Which solvable potential comes closest to the Cornell potential for bottomonium?

In the continuum in three dimensions, H = −0.2∇² + V(r), in GeV and GeV⁻¹, for two quarks of mass 5, with V(r) = −0.25/r + 0.2r. With n radial nodes, bound the levels (n = 1, ℓ = 2), (n = 2, ℓ = 1), (n = 0, ℓ = 4) and (n = 0, ℓ = 6) by pointwise comparison with solvable potentials. Errors, in brackets, are relative to the kinetic energy.

Bounds are rounded outwards (lower ones down, upper ones up). Errors and the gap come from the printed numbers.

Let U be V plus the centrifugal term. If U − W ≥ c everywhere, min–max puts each level above c plus W's level, and U − W ≤ c puts it below. Each c is proved in interval arithmetic, for rounded parameters. Only some of the forms tried are listed. On each side the last is the best, leaving aside any that barely improves on a simpler one. Errors are measured from the middle of the node count's interval.

For n = 1, ℓ = 2, U = −0.25/r + 0.2r + 1.2/r², and a validated node count gives 1.04137 < E < 1.04138, with a kinetic energy near 0.405.
- The Coulomb form, W = 0.2[s(s − 1)/r² − b/r], has the level 0.2[−b²/(2n + 2s)²]. With s = 3 and b = 10.5: W = 1.2/r² − 2.1/r and U − W ≥ 1.2165, tightest at r ≈ 3.0. Adding 0.2[−(10.5/8)²] ≈ −0.34453 gives E ≥ 0.871 (42%).
- The Pöschl–Teller form, W = 0.2[α²s(s − 1)/sinh²(αr) − α²b(b + 1) sech²(αr)], has the level 0.2[−α²(b − s − 2n)²] if b > s + 2n. With α = 0.18, s = 2.67 and b = 15: W = 0.028893672/sinh²(0.18r) − 1.5552 sech²(0.18r) and U − W ≥ 1.726, tightest at r ≈ 1.6 and 4.6. Adding 0.2[−(0.18·10.33)²] ≈ −0.69147 gives E ≥ 1.0345 (1.7%).
- From below, the search found no gain from moving s away from 3 in the Coulomb form.
- The oscillator form, W = 0.2[s(s − 1)/r² + b²r²], has the level 0.2[b(4n + 2s + 1)]. With s = 3 and b = 0.377: W = 1.2/r² + 0.0284258r² and U − W ≤ 0.2838, tightest at r ≈ 3.8. Adding 0.2[0.377·11] ≈ 0.8294 gives E ≤ 1.114 (18%).
- The trigonometric Rosen–Morse form, W = 0.2[s(s − 1)α²/sin²(αr) − bα cot(αr)], has the level 0.2[−b²/(2n + 2s)² + α²(n + s)²] inside a wall at π/α. With α = 0.33, s = 3.85 and b = 9.04: W = 0.23898105/sin²(0.33r) − 0.59664 cot(0.33r) and U − W ≤ 0.7143, tightest at r ≈ 1.6 and 4.5. Adding 0.2[1.6005² − (9.04/9.7)²] ≈ 0.3386 gives E ≤ 1.053 (2.9%).
- From above, the search found no gain from moving s away from 3 in the oscillator form.
The gap is 4.6%. This is how far the two best curves lie from U:
r | 1.1 | 1.8 | 4 | 5 | 5.9
probability inside r | 2% | 16% | 51% | 86% | 98%
Pöschl–Teller, below | 0.0268 | 0.0024 | 0.0028 | 0.0018 | 0.0216
trigonometric Rosen–Morse, above | 0.0545 | 0.0023 | 0.0036 | 0.0041 | 0.0542

For n = 2, ℓ = 1, U = −0.25/r + 0.2r + 0.4/r², and a validated node count gives 1.1510 < E < 1.1511, with a kinetic energy near 0.445.
- Coulomb, with s = 2 and b = 10.5: W = 0.4/r² − 2.1/r and U − W ≥ 1.2165, tightest at r ≈ 3.0. Adding 0.2[−(10.5/8)²] ≈ −0.34453 gives E ≥ 0.871 (63%).
- Pöschl–Teller, with α = 0.19, s = 1.67 and b = 14.5: W = 0.008078458/sinh²(0.19r) − 1.622695 sech²(0.19r) and U − W ≥ 1.6939, tightest at r ≈ 1.0 and 5.0. Adding 0.2[−(0.19·8.83)²] ≈ −0.56294 gives E ≥ 1.130 (4.7%).
- Oscillator, with s = 2 and b = 0.351: W = 0.4/r² + 0.0246402r² and U − W ≤ 0.3463, tightest at r ≈ 4.3. Adding 0.2[0.351·13] ≈ 0.9126 gives E ≤ 1.259 (24%).
- Trigonometric Rosen–Morse, with α = 0.34, s = 2.86 and b = 7.9: W = 0.122989152/sin²(0.34r) − 0.5372 cot(0.34r) and U − W ≤ 0.7717, tightest at r ≈ 1.2 and 5.1. Adding 0.2[1.6524² − (7.9/9.72)²] ≈ 0.4140 gives E ≤ 1.186 (7.9%).

For n = 0, ℓ = 4, U = −0.25/r + 0.2r + 4/r², and a validated node count gives 1.08930 < E < 1.08931, with a kinetic energy near 0.410.
- Coulomb, with s = 5 and b = 13.9: W = 4/r² − 2.78/r and U − W ≥ 1.4226, tightest at r ≈ 3.6. Adding 0.2[−(13.9/10)²] ≈ −0.3864 gives E ≥ 1.036 (13%).
- Pöschl–Teller, with α = 0.15, s = 4.63 and b = 19: W = 0.07563105/sinh²(0.15r) − 1.71 sech²(0.15r) and U − W ≥ 2.01694, tightest at r ≈ 2.6. Adding 0.2[−(0.15·14.37)²] ≈ −0.92924 gives E ≥ 1.0877 (0.39%).
- Oscillator, with s = 5 and b = 0.375: W = 4/r² + 0.028125r² and U − W ≤ 0.2882, tightest at r ≈ 3.9. Adding 0.2[0.375·11] ≈ 0.8250 gives E ≤ 1.114 (6.0%).
- Trigonometric Rosen–Morse, with α = 0.26, s = 6.3 and b = 15.1: W = 0.4514328/sin²(0.26r) − 0.7852 cot(0.26r) and U − W ≤ 0.84231, tightest at r ≈ 2.9 and 4.7. Adding 0.2[1.638² − (15.1/12.6)²] ≈ 0.24937 gives E ≤ 1.0917 (0.58%).

For n = 0, ℓ = 6, U = −0.25/r + 0.2r + 8.4/r², and a validated node count gives 1.37605 < E < 1.37606, with a kinetic energy near 0.496.
- Coulomb, with s = 7 and b = 21.8: W = 8.4/r² − 4.36/r and U − W ≥ 1.8132, tightest at r ≈ 4.5. Adding 0.2[−(21.8/14)²] ≈ −0.4849 gives E ≥ 1.328 (9.7%).
- Pöschl–Teller, with α = 0.11, s = 6.46 and b = 30.2: W = 0.085357272/sinh²(0.11r) − 2.2802208 sech²(0.11r) and U − W ≥ 2.73887, tightest at r ≈ 3.7. Adding 0.2[−(0.11·23.74)²] ≈ −1.36388 gives E ≥ 1.3749 (0.23%).
- Oscillator, with s = 7 and b = 0.331: W = 8.4/r² + 0.0219122r² and U − W ≤ 0.4031, tightest at r ≈ 4.8. Adding 0.2[0.331·15] ≈ 0.9930 gives E ≤ 1.397 (4.2%).
- Trigonometric Rosen–Morse, with α = 0.21, s = 8.77 and b = 22.8: W = 0.601020378/sin²(0.21r) − 0.9576 cot(0.21r) and U − W ≤ 1.03727, tightest at r ≈ 3.7. Adding 0.2[1.8417² − (22.8/17.54)²] ≈ 0.340431 gives E ≤ 1.3778 (0.35%).

By these comparisons, the step from (n = 1, ℓ = 2) up to (n = 0, ℓ = 4) is between 0.034 and 0.058, which proves their order.